Positive operators on three qubits: is AB + BA ≥ 0?

X, Y, Z are Pauli matrices, and a string is a product of them. Show that A and B are nonnegative, and decide whether AB + BA ≥ 0, as it would be for numbers.
  (a) A = 6 + 2Z₁ + 2Z₂ + 3X₁Z₃; B = 7 + 2Z₁Z₂ − Y₁Y₂ − 4Z₁X₃
  (b) A = 4 + Z₁ + 2Z₂ + X₁Z₃; B = 5 + Z₁Z₂ − 2Y₁Y₂ − 3Z₁X₃
  (c) A = 6 − 2Z₁ + 3Z₂ − 2X₁Z₃; B = 5 − Z₁Z₂ + 3Y₁Y₂ + Z₁X₃
  (d) A = 8 − 4Z₁ + 2Z₂ − 4X₁Z₃; B = 5 + Z₁Z₂ − 2Y₁Y₂ + 3Z₁X₃

Bounds are rounded outwards (lower ones down, upper ones up).

(a) A sum Σ aP of mutually anticommuting strings squares to Σ a², so it is at least −√(Σ a²). Splitting the terms into such groups,
  2Z₁ + 3X₁Z₃ ≥ −√(4 + 9) = −√13
  2Z₂ ≥ −2
and A ≥ 4 − √13 ≥ 0.39. Likewise
  −Y₁Y₂ − 4Z₁X₃ ≥ −√(1 + 16) = −√17
  2Z₁Z₂ ≥ −2
and B ≥ 5 − √17 ≥ 0.87. If A and B commuted, that would settle it. But AB − BA = 4iX₁Y₂ + 4iY₁X₂ − 12iY₁Z₂Z₃ − 6iZ₁Y₂Z₃.

Anticommuting pairs drop out of the symmetric product: AB + BA = 84 + 36Z₂ − 16X₃ + 36Z₁ − 16Z₁Z₂X₃ − 24Y₁Y₃ + 42X₁Z₃ + 24Z₁Z₂ − 12Y₁Y₂ − 48Z₁X₃. The question is whether M = AB + BA = 84 + 2H is nonnegative, where H = 18Z₂ − 8X₃ + 18Z₁ − 8Z₁Z₂X₃ − 12Y₁Y₃ + 21X₁Z₃ + 12Z₁Z₂ − 6Y₁Y₂ − 24Z₁X₃.

Take the state (unnormalized, with Z = 1 on ↑):
  7|↑↓↑⟩ + 7|↑↓↓⟩ + |↓↑↑⟩ + |↓↑↓⟩ − 5|↓↓↑⟩ + 5|↓↓↓⟩ on sites 1, 2 and 3, with ⟨Z₁⟩ = 23/75, ⟨Z₂⟩ = −73/75, ⟨X₃⟩ = 1/3, ⟨X₁Z₃⟩ = ⟨Y₁Y₃⟩ = −14/15, ⟨Y₁Y₂⟩ = 14/75, ⟨Z₁Z₂⟩ = −1/3, ⟨Z₁X₃⟩ = 73/75, ⟨Z₁Z₂X₃⟩ = −1
This gives ⟨H⟩ = 18·(−73/75) − 8·(1/3) + 18·(23/75) − 8·(−1) − 12·(−14/15) + 21·(−14/15) + 12·(−1/3) − 6·(14/75) − 24·(73/75) = −3266/75 ≤ −43.5466. Then ⟨M⟩ = 84 + 2·(−3266/75) = −232/75 ≤ −3.0933, so the inequality is false. M's least eigenvalue (uncertified) is about −3.251.

(b) Grouping the terms,
  Z₁ + X₁Z₃ ≥ −√(1 + 1) = −√2
  2Z₂ ≥ −2
and A ≥ 2 − √2 ≥ 0.58. Likewise
  −2Y₁Y₂ − 3Z₁X₃ ≥ −√(4 + 9) = −√13
  Z₁Z₂ ≥ −1
and B ≥ 4 − √13 ≥ 0.39. But AB − BA = 4iX₁Y₂ + 8iY₁X₂ − 2iY₁Z₂Z₃ − 4iZ₁Y₂Z₃.

Now AB + BA = 40 + 22Z₂ − 6X₃ + 14Z₁ − 12Z₁Z₂X₃ − 6Y₁Y₃ + 10X₁Z₃ + 8Z₁Z₂ − 16Y₁Y₂ − 24Z₁X₃. The question is whether M = AB + BA = 40 + 2H is nonnegative, where H = 11Z₂ − 3X₃ + 7Z₁ − 6Z₁Z₂X₃ − 3Y₁Y₃ + 5X₁Z₃ + 4Z₁Z₂ − 8Y₁Y₂ − 12Z₁X₃.

Take the state:
  4|↑↓↑⟩ + 4|↑↓↓⟩ + |↓↑↑⟩ + |↓↑↓⟩ − 3|↓↓↑⟩ + 3|↓↓↓⟩ on sites 1, 2 and 3, with ⟨Z₁⟩ = 3/13, ⟨Z₂⟩ = ⟨X₁Z₃⟩ = ⟨Y₁Y₃⟩ = −12/13, ⟨X₃⟩ = ⟨Y₁Y₂⟩ = 4/13, ⟨Z₁Z₂⟩ = −4/13, ⟨Z₁X₃⟩ = 12/13, ⟨Z₁Z₂X₃⟩ = −1
This gives ⟨H⟩ = 11·(−12/13) − 3·(4/13) + 7·(3/13) − 6·(−1) − 3·(−12/13) + 5·(−12/13) + 4·(−4/13) − 8·(4/13) − 12·(12/13) = −261/13 ≤ −20.0769. Then ⟨M⟩ = 40 + 2·(−261/13) = −2/13 ≤ −0.1538, so the inequality is false. M's least eigenvalue is about −0.533.

(c) Grouping the terms,
  −2Z₁ − 2X₁Z₃ ≥ −√(4 + 4) = −2√2
  3Z₂ ≥ −3
and A ≥ 3 − 2√2 ≥ 0.17. Likewise
  3Y₁Y₂ + Z₁X₃ ≥ −√(9 + 1) = −√10
  −Z₁Z₂ ≥ −1
and B ≥ 4 − √10 ≥ 0.83. But AB − BA = 12iX₁Y₂ − 18iY₁X₂ − 4iY₁Z₂Z₃ − 12iZ₁Y₂Z₃.

Now AB + BA = 60 + 34Z₂ − 4X₃ − 26Z₁ + 6Z₁Z₂X₃ − 4Y₁Y₃ − 20X₁Z₃ − 12Z₁Z₂ + 36Y₁Y₂ + 12Z₁X₃. The question is whether M = AB + BA = 60 + 2H is nonnegative, where H = 17Z₂ − 2X₃ − 13Z₁ + 3Z₁Z₂X₃ − 2Y₁Y₃ − 10X₁Z₃ − 6Z₁Z₂ + 18Y₁Y₂ + 6Z₁X₃.

Take the state:
  2|↑↑↑⟩ − 2|↑↑↓⟩ + 7|↑↓↑⟩ + 7|↑↓↓⟩ − 2|↓↑↑⟩ − 2|↓↑↓⟩ + 4|↓↓↑⟩ − 4|↓↓↓⟩ on sites 1, 2 and 3, with ⟨Z₁⟩ = ⟨X₃⟩ = 33/73, ⟨Z₂⟩ = −57/73, ⟨X₁Z₃⟩ = 48/73, ⟨Y₁Y₂⟩ = −44/73, ⟨Y₁Y₃⟩ = 64/73, ⟨Z₁Z₂⟩ = −33/73, ⟨Z₁X₃⟩ = 57/73, ⟨Z₁Z₂X₃⟩ = −1
This gives ⟨H⟩ = 17·(−57/73) − 2·(33/73) − 13·(33/73) + 3·(−1) − 2·(64/73) − 10·(48/73) − 6·(−33/73) + 18·(−44/73) + 6·(57/73) = −2543/73 ≤ −34.8356. Then ⟨M⟩ = 60 + 2·(−2543/73) = −706/73 ≤ −9.6712, so the inequality is false. M's least eigenvalue is about −9.781.

(d) Grouping the terms,
  −4Z₁ − 4X₁Z₃ ≥ −√(16 + 16) = −4√2
  2Z₂ ≥ −2
and A ≥ 6 − 4√2 ≥ 0.34. Likewise
  −2Y₁Y₂ + 3Z₁X₃ ≥ −√(4 + 9) = −√13
  Z₁Z₂ ≥ −1
and B ≥ 4 − √13 ≥ 0.39. But AB − BA = −16iX₁Y₂ + 8iY₁X₂ + 8iY₁Z₂Z₃ + 16iZ₁Y₂Z₃.

Now AB + BA = 80 + 12Z₂ − 24X₃ − 36Z₁ + 12Z₁Z₂X₃ − 24Y₁Y₃ − 40X₁Z₃ + 16Z₁Z₂ − 32Y₁Y₂ + 48Z₁X₃. The question is whether M = AB + BA = 80 + 4H is nonnegative, where H = 3Z₂ − 6X₃ − 9Z₁ + 3Z₁Z₂X₃ − 6Y₁Y₃ − 10X₁Z₃ + 4Z₁Z₂ − 8Y₁Y₂ + 12Z₁X₃.

Take the state:
  3|↑↓↑⟩ + 3|↑↓↓⟩ + 2|↓↑↑⟩ + 2|↓↑↓⟩ + |↓↓↑⟩ − |↓↓↓⟩ on sites 1, 2 and 3, with ⟨Z₁⟩ = 2/7, ⟨Z₂⟩ = −3/7, ⟨X₃⟩ = ⟨Y₁Y₂⟩ = 6/7, ⟨X₁Z₃⟩ = ⟨Y₁Y₃⟩ = ⟨Z₁X₃⟩ = 3/7, ⟨Z₁Z₂⟩ = −6/7, ⟨Z₁Z₂X₃⟩ = −1
This gives ⟨H⟩ = 3·(−3/7) − 6·(6/7) − 9·(2/7) + 3·(−1) − 6·(3/7) − 10·(3/7) + 4·(−6/7) − 8·(6/7) + 12·(3/7) = −24. Then ⟨M⟩ = 80 + 4·(−24) = −16, so the inequality is false. M's least eigenvalue is about −16.125.